Contact forces on a line: energy bounds for AAABBB with masses 1 : 1

Particles on a continuous line, at zero total momentum, have H = Σpᵢ²/2mᵢ − Σgᵢⱼ δ(xᵢ − xⱼ), with ħ = 1, masses m_A = 1 and m_B = 1, and couplings g_AA = 0, g_AB = 1 and g_BB = 3. Like particles are bosons. Bound the bottom E of the spectrum of AAABBB, and test its stability.

Bounds given as decimals are rounded outwards (lower ones down, upper ones up), and decimal values of ε down. Percentages come from the printed numbers.

Pairs. If the kinetic energy is shared out as Σaᵢⱼpᵢⱼ², with pᵢⱼ conjugate to xᵢ − xⱼ, each attractive pair contributes at least −g²/4a. With μ the reduced mass, the naive a = 1/(10μ) drops the pairs' overall motion, and Hall and Post's a = (mᵢ + mⱼ)/(2μΣm) does not. Their optimized version also mixes spectators' momenta into each pᵢⱼ (particles are numbered alphabetically). Percentages are gaps to the best upper bound, relative to its size.
The attractive pairs AB and BB get a = (1/5, 1/5) and E ≥ 9 × (−5/4) + 3 × (−45/4) = −45 (189%), or a = (1/3, 1/3) and E ≥ 9 × (−3/4) + 3 × (−27/4) = −27 (73%). With p₁₄ = (p₁ − p₄)/2 − (27/110)(p₂ + p₃) − (3/11)(p₅ + p₆) and p₄₅ = (p₄ − p₅)/2, the shares can be a = (0.29974, 0.60473), rounded down, and E ≥ −18.67 (20%).

Orderings. Cut space into the orderings of the particles, and split each contact's g into shares y and y′ for the two orderings that meet there. In one ordering, give the particles numbers u that step up by y from left to right. Completing the squares |∂ᵢΨ + 2mᵢuᵢΨ|², with Σmu shifted to 0, absorbs those shares and leaves the energy ε = −2[Σmu² − (Σmu)²/Σm], so E ≥ min ε. One choice is y = g/2. Another is Barta's, 2mᵢuᵢ = −∂ᵢ ln ψ for ψ = exp(−Σκᵢⱼ|xᵢ − xⱼ|) with κ = μg, and then ε is ψ's local energy. Mirror images are counted together.
Here κ = 0 (AA), 1/2 (AB) and 3/2 (BB).
ordering | ε for y = g/2 | 2mu from ψ | its ε
AAABBB | −21 | −3/2, −3/2, −3/2, −3/2, 3/2, 9/2 | −63/4
AABABB | −13 | −3/2, −3/2, −5/2, −1/2, 3/2, 9/2 | −67/4
AABBAB | −53/3 | −3/2, −3/2, −5/2, 1/2, 1/2, 9/2 | −63/4
AABBBA | −95/3 | −3/2, −3/2, −5/2, 1/2, 7/2, 3/2 | −51/4
ABAABB | −32/3 | −3/2, −7/2, −1/2, −1/2, 3/2, 9/2 | −75/4
ABABAB | −35/4 | −3/2, −7/2, −1/2, 1/2, 1/2, 9/2 | −71/4
ABABBA | −233/12 | −3/2, −7/2, −1/2, 1/2, 7/2, 3/2 | −59/4
ABBAAB | −59/4 | −3/2, −7/2, −1/2, 1/2, 1/2, 9/2 | −71/4
BAAABB | −23/3 | −9/2, −1/2, −1/2, −1/2, 3/2, 9/2 | −87/4
BAABAB | −65/12 | −9/2, −1/2, −1/2, 1/2, 1/2, 9/2 | −83/4
Halving is limited by AABBBA, where u = (0, 0, 1/2, 2, 7/2, 4) and E ≥ −2[65/2 − 10²/6] = −95/3 (103%). Barta's choice is limited by BAAABB, and gives E ≥ −87/4 (40%).

Best shares. Maximizing min ε, with y + y′ ≥ g at each contact, is a convex problem, whose solution is rounded here. The last column compares its multipliers with the orderings' probabilities in the best one-term trial state, each rounded so that they add up to 1.
ordering | y | ε | probability
AAABBB | 0, 0, −0.01, 1.5, 1.5 | −15.67 | 0.127 / 0.117
AABABB | 0, −0.27, 1.01, 0.78, 1.5 | −15.74 | 0.103 / 0.095
AABBAB | 0, −0.3, 1.5, 0.22, 1.59 | −15.75 | 0.112 / 0.108
AABBBA | 0, −0.29, 1.5, 1.5, −0.59 | −15.76 | 0.204 / 0.245
ABAABB | −0.53, 1.27, 0, 0.79, 1.5 | −15.68 | 0.072 / 0.064
ABABAB | −0.57, 1.3, 0.48, 0.21, 1.59 | −15.59 | 0.079 / 0.073
ABABBA | −0.56, 1.29, 0.5, 1.5, −0.59 | −15.68 | 0.147 / 0.165
ABBAAB | −0.6, 1.5, 0.52, 0, 1.56 | −15.69 | 0.078 / 0.073
BAAABB | 1.53, 0, 0, 0.8, 1.5 | −15.73 | 0.037 / 0.028
BAABAB | 1.57, 0, 0.5, 0.2, 1.6 | −15.75 | 0.041 / 0.032
So E ≥ −15.76, and with six decimals in y, E ≥ −15.71 (0.83%, 0.1 s).

Upper bounds. The state exp(−Σ c × gap between neighbours) is continuous if each rate c depends only on the two groups that the gap separates, and an ordering then has weight Π1/c, as does its mirror image.
Barta's ψ has c = 3/2 (A|AABBB), 9/2 (B|AAABB), 3 (AA|ABBB), 5 (AB|AABB), 6 (BB|AAAB), 9/2 (AAA|BBB) and 11/2 (AAB|ABB), and the weighted mean of its ε gives E ≤ −15.33. Rates (1.9, 4.3, 3.5, 5.2, 5.9, 4.7, 5.8) give −15.55, and a sum of six such terms gives −15.58 (3.9 s).

Result. The same method bounds the fragments, whose energies are the break-up thresholds. For the whole cluster, −15.71 ≤ E ≤ −15.58. The thresholds obey E(AABBB) ≥ −13.40, E(ABBB) + E(AA) ≥ −11.16, E(BBB) + E(AAA) ≥ −9.00 and E(AAABB) ≥ −5.33, and the rest are no lower than the last, so AAABBB is stable by at least 2.1.